Slicing a valley into transverse oscillators

(a) A particle in two dimensions has H = −∇² + V with V = 2x⁴ − 4x² + x²y² (ħ²/2m = 1). E₀ is its lowest energy. Bound E₀ from below by solving for y at fixed x, and from above by a trial state.
(b) As in (a), with V = 2x⁴ − 4x² + 4x²y².
(c) As in (a), with V = 2x⁴ − 4x² + 16x²y².

Bounds are rounded outwards (lower ones down, upper ones up). Gaps and percentages come from the rounded numbers as printed.

(a) At fixed x the y oscillator has energy at least |x|. So E₀ is at least the lowest level of a particle on the line, for which now V = 2x⁴ − 4x² + x on x > 0, reflected evenly. Its ground state is even, so work on x > 0. For real W(x), integrating ‖ψ′ + Wψ‖² by parts gives H = A†A + U, with A = d/dx + W and U = V + W′ − W² (W(0) = 0 leaves no boundary term). As A†A ≥ 0, E₀ ≥ inf U, and a number lies under U if the difference can be written with no negative term.

With W = ax², U = (2 − a²)x⁴ − 4x² + (2a + 1)x, and inf U is largest near a = 0.878. For W = 3x²/4,
  W′ = 3x/2 and W² = 9x⁴/16
  U = 23x⁴/16 − 4x² + 5x/2
  U + 1/8 = 23x⁴/16 − 4x² + 5x/2 + 1/8 = (x − 1)²(23x²/16 + 23x/8 + 1/16) + (1/4)(x − 1/2)² ≥ 0
so E₀ ≥ −1/8 > −0.13.

Upper bound, in the plane. Under ψ², let x and y be independent Gaussians with variances α and β, and means 0. The Gaussian has ⟨H⟩ = 1/(4α) + 1/(4β) + 6α² − 4α + αβ, and α = 2/5 and β = 4/5 give E₀ ≤ 5/8 + 5/16 − 16/25 + 8/25 = 247/400 < 0.62.

So −0.13 ≤ E₀ ≤ 0.62, a gap of 31% of the zero-point energy (2.44). Numerically (uncertified) E₀ ≈ 0.436. On the same scale the lower bound misses it by 23%, and the upper by 7.5%. The problem on the line has its level near 0.352, so slicing causes 15% of the best lower bound's miss.

(b) At fixed x the y oscillator has energy at least 2|x|. So E₀ is at least the lowest level of a particle on the line, for which now V = 2x⁴ − 4x² + 2x on x > 0, reflected evenly.

With W = ax, U = 2x⁴ − (a² + 4)x² + 2x + a, and inf U is largest near a = 0.612. For W = x/2,
  W′ = 1/2 and W² = x²/4
  U = 2x⁴ − 17x²/4 + 2x + 1/2
  U − 1/8 = 2x⁴ − 17x²/4 + 2x + 3/8 = x(x − 7/8)²(2x + 7/2) + (11/32)(x − 1)² + x/128 + 1/32 ≥ 0
so E₀ ≥ 1/8 > 0.12.

With W = bx² + ax, U = (2 − b²)x⁴ − 2abx³ − (a² + 4)x² + (2b + 2)x + a, and inf U is largest near a = 0.500 and b = 0.500. For W = x²/2 + x/2,
  W′ = x + 1/2 and W² = x⁴/4 + x³/2 + x²/4
  U = 7x⁴/4 − x³/2 − 17x²/4 + 3x + 1/2
  U − 1/2 = 7x⁴/4 − x³/2 − 17x²/4 + 3x = x(x − 1)²(7x/4 + 3) ≥ 0
so E₀ ≥ 1/2 = 0.5.

Upper bound, in the plane. The Gaussian has ⟨H⟩ = 1/(4α) + 1/(4β) + 6α² − 4α + 4αβ, and α = 2/5 and β = 2/5 give E₀ ≤ 5/8 + 5/8 − 16/25 + 16/25 = 5/4 = 1.25.

So 0.50 ≤ E₀ ≤ 1.25, a gap of 25% of the zero-point energy (3.05). Numerically (uncertified) E₀ ≈ 1.050. On the same scale the lower bounds 0.12 and 0.50 miss it by 30% and 18%, and the upper by 6.6%. The problem on the line has its level near 0.911, so slicing causes 25% of the best lower bound's miss.

(c) At fixed x the y oscillator has energy at least 4|x|. So E₀ is at least the lowest level of a particle on the line, for which now V = 2x⁴ − 4x² + 4x on x > 0, reflected evenly.

With W = ax, U = 2x⁴ − (a² + 4)x² + 4x + a, and inf U is largest near a = 1.41. For W = 4x/3,
  W′ = 4/3 and W² = 16x²/9
  U = 2x⁴ − 52x²/9 + 4x + 4/3
  U − 4/3 = 2x⁴ − 52x²/9 + 4x = x(x − 1)²(2x + 4) + 2x²/9 ≥ 0
so E₀ ≥ 4/3 > 1.33.

Upper bound, in the plane. The Gaussian has ⟨H⟩ = 1/(4α) + 1/(4β) + 6α² − 4α + 16αβ, and α = 1/4 and β = 1/4 give E₀ ≤ 1 + 1 − 5/8 + 1 = 19/8 < 2.38.

So 1.33 ≤ E₀ ≤ 2.38, a gap of 25% of the zero-point energy (4.12). Numerically (uncertified) E₀ ≈ 2.123. On the same scale the lower bound misses it by 19%, and the upper by 6.2%. The problem on the line has its level near 1.901, so slicing causes 28% of the best lower bound's miss.